Forces and potentials from energy bounds for ¹A₁, ³B₂ and ¹B₂ in two electrons on charges 3/2, 1/2 and 3/2 (isosceles triangle with apex angle 90°, R = 2.5 bohr)

Two electrons move in the continuum around fixed point charges: X(1) and X(3) are each a distance R from X(2), at an angle of 90°, where R = 2.5. In atomic units Ĥ = h₁ + h₂ + 1/r₁₂, with h = −∇²/2 − (3/2)/r_X(1) − (1/2)/r_X(2) − (3/2)/r_X(3). Energies omit the Coulomb energy among the centres, 2·(3/4)/2.5 + (9/4)/3.536 ≈ 1.236. The point group is C2v, with X(1) at (0, 1.77, −0.25), X(2) at (0, 0, 1.52) and X(3) at (0, −1.77, −0.25). In each of the sectors ¹A₁ (totally symmetric), ³B₂ (transforming like y) and ¹B₂, the levels are E₀ ≤ E₁ ≤ …, with each multiplet counted once. What does an enclosure of E₀ prove about the exact state?

Bounds are rounded outwards (lower ones and ρ down, upper ones up), and the factor 2λ + 2c − s is rounded up. Relative widths come from the printed numbers.

Certified lower bounds on the levels of h include −1.8135 (1a₁), −1.7118 (1b₂), −1.0450 (2a₁) and −0.8641 (3a₁). Their sums bound the levels of Ĥ, as the repulsion is positive. Bazley's projection, 1/r₁₂ ≥ (Q r₁₂ Q)⁻¹ with Q spanned by the pairs of 39 orbitals, restores part of it:

sector | some low configurations without repulsion | Bazley's E₀ ≥ | Bazley's E₁ ≥
¹A₁ | (1a₁)² −3.6270, (1b₂)² −3.4236, 1a₁ 2a₁ −2.8585 | −3.2458 | −2.7644
³B₂ | 1a₁ 1b₂ −3.5253, 1b₂ 2a₁ −2.7568, 1b₂ 3a₁ −2.5759 | −3.2274 | −2.4094
¹B₂ | 1a₁ 1b₂ −3.5253, 1b₂ 2a₁ −2.7568, 1b₂ 3a₁ −2.5759 | −2.7857 | −2.3801

A normalized ψ of K correlated Gaussians has λ = ⟨Ĥ⟩ and r = (Ĥ − λ)ψ. Even with half its kinetic energy, h is certified to stay above −3.3. So with T the electrons' kinetic energy and any s > 0, Ĥ + c ≥ (T + s)/2 for c = 6.6 + s/2. Given ρ ≤ E₁ and μ ≥ ⟨r|(Ĥ + c)⁻¹|r⟩, the weighted Temple inequality bounds λ − E₀ by ε = μ(ρ + c)/(ρ − λ). Where Bazley's bound on E₀ is closer, ε is the distance to that. The part χ of ψ orthogonal to the exact state lies above ρ and has ⟨χ|Ĥ − E₀|χ⟩ ≤ ε, so ‖χ‖² ≤ b = ε/(ρ − λ) and ⟨χ|T|χ⟩ ≤ τ = 2ε + (2λ + 2c − s)b. By hydrogen's inequality ⟨χ|1/r|χ⟩ ≤ ‖χ‖‖∇χ‖, its 1/r₁₂ is at most √(bτ), and its Σ1/r over both electrons twice that. For an operator A ≥ 0, √⟨A⟩ obeys the triangle inequality, so the exact mean lies between the two values (√⟨ψ|A|ψ⟩ ± √⟨χ|A|χ⟩)², once the larger is divided by 1 − b. Each step is rounded outwards, with μ covering the rounding of λ, and each ± has one more unit in its last digit for the rounding of the root before it.

¹A₁ has ρ = −2.765, s = 2 and c = 7.6. Some smaller bases give:

K | λ | μ | ε | b | τ | √(T in ψ) ± √τ | exact T
32 | −3.23946 | 0.000241 | 0.00246 | 0.00519 | 0.0399 | 1.463 ± 0.201 | [1.5, 2.8]
64 | −3.239549 | 2.61×10⁻⁵ | 0.000266 | 0.000561 | 0.00431 | 1.4628 ± 0.0658 | [1.95, 2.34]
128 | −3.2395591 | 2.43×10⁻⁶ | 0.0000248 | 5.23×10⁻⁵ | 0.000402 | 1.4627 ± 0.0202 | [2.08, 2.20]

At K = 256 (95 s), λ = −3.23955996 and μ = 3.81×10⁻⁷. Rounding up, ε = 0.00000389, b = 0.00000389/0.47455996 = 8.20×10⁻⁶, τ = 2·0.00000389 + 6.73·8.20×10⁻⁶ = 6.30×10⁻⁵ and √(bτ) = 2.28×10⁻⁵.

A | mean in ψ | its root ± √(bound in χ) | exact mean | relative width
T | 2.139628 | 1.46275 ± 0.00795 | [2.116, 2.163] | 2.2%
1/r₁₂ | 0.311141 | 0.55780 ± 0.00479 | [0.305, 0.317] | 3.9%
Σ1/r_X(1) | 1.754740 | 1.32467 ± 0.00677 | [1.736, 1.773] | 2.1%
Σ1/r_X(2) | 0.852218 | 0.92316 ± 0.00677 | [0.839, 0.865] | 3.1%

³B₂ has ρ = −2.41, s = 2 and c = 7.6. Some smaller bases give:

K | λ | μ | ε | b | τ | √(T in ψ) ± √τ | exact T
16 | −3.22170 | 0.000904 | 0.00570 | 0.00703 | 0.0590 | 1.504 ± 0.244 | [1.5, 3.1]
32 | −3.222093 | 0.000114 | 0.000729 | 0.000898 | 0.00753 | 1.5042 ± 0.0869 | [2.00, 2.54]
64 | −3.2221366 | 9.83×10⁻⁶ | 0.0000629 | 7.75×10⁻⁵ | 0.000650 | 1.5042 ± 0.0256 | [2.18, 2.35]

At K = 128 (23 s), λ = −3.22213997 and μ = 1.14×10⁻⁶. Rounding up, ε = 0.00000729, b = 0.00000729/0.81213997 = 8.98×10⁻⁶, τ = 2·0.00000729 + 6.76·8.98×10⁻⁶ = 7.53×10⁻⁵ and √(bτ) = 2.61×10⁻⁵.

A | mean in ψ | its root ± √(bound in χ) | exact mean | relative width
T | 2.262620 | 1.50420 ± 0.00869 | [2.236, 2.289] | 2.3%
1/r₁₂ | 0.292311 | 0.54066 ± 0.00512 | [0.286, 0.298] | 4.1%
Σ1/r_X(1) | 1.786670 | 1.33666 ± 0.00724 | [1.767, 1.807] | 2.2%
Σ1/r_X(2) | 0.834119 | 0.91330 ± 0.00724 | [0.820, 0.848] | 3.4%

¹B₂ has ρ = −2.381, s = 2 and c = 7.6. Some smaller bases give:

K | λ | μ | ε | b | τ | √(T in ψ) ± √τ | exact T
32 | −2.7457 | 0.000773 | 0.0111 | 0.0305 | 0.258 | 1.262 ± 0.509 | [0.5, 3.3]
64 | −2.74605 | 8.64×10⁻⁵ | 0.00124 | 0.00340 | 0.0287 | 1.262 ± 0.171 | [1.19, 2.07]
128 | −2.746088 | 9.44×10⁻⁶ | 0.000135 | 0.000370 | 0.00313 | 1.2617 ± 0.0561 | [1.45, 1.74]

At K = 256 (80 s), λ = −2.7460920 and μ = 1.49×10⁻⁶. Rounding up, ε = 0.0000213, b = 0.0000213/0.3650920 = 5.84×10⁻⁵, τ = 2·0.0000213 + 7.71·5.84×10⁻⁵ = 0.000493 and √(bτ) = 0.000170.

A | mean in ψ | its root ± √(bound in χ) | exact mean | relative width
T | 1.59183 | 1.2617 ± 0.0224 | [1.53, 1.65] | 7.5%
1/r₁₂ | 0.63462 | 0.7966 ± 0.0132 | [0.613, 0.656] | 6.8%
Σ1/r_X(1) | 1.50330 | 1.2261 ± 0.0186 | [1.458, 1.550] | 6.1%
Σ1/r_X(2) | 0.92528 | 0.9619 ± 0.0186 | [0.889, 0.962] | 7.9%

The total energy E is E₀ ∈ [λ − ε, λ] plus the centres' own [1.2363, 1.2364]. The virial theorem gives the force on a uniform stretch, −R dE/dR = E + ⟨T⟩:

state | E | E + ⟨T⟩ | dE/dR | the frame tends to
¹A₁ | [−2.0033, −2.0031] | [0.1127, 0.1599] | [−0.064, −0.045] | expand
³B₂ | [−1.9859, −1.9857] | [0.2501, 0.3033] | [−0.122, −0.100] | expand
¹B₂ | [−1.5099, −1.5096] | [0.0201, 0.1404] | [−0.057, −0.008] | expand

The exact means are ordered (with overlapping ones in braces) as follows.
T: ¹B₂ < ¹A₁ < ³B₂
1/r₁₂: ³B₂ < ¹A₁ < ¹B₂
Σ1/r_X(1): ¹B₂ < {¹A₁, ³B₂}
Σ1/r_X(2): {³B₂, ¹A₁} < ¹B₂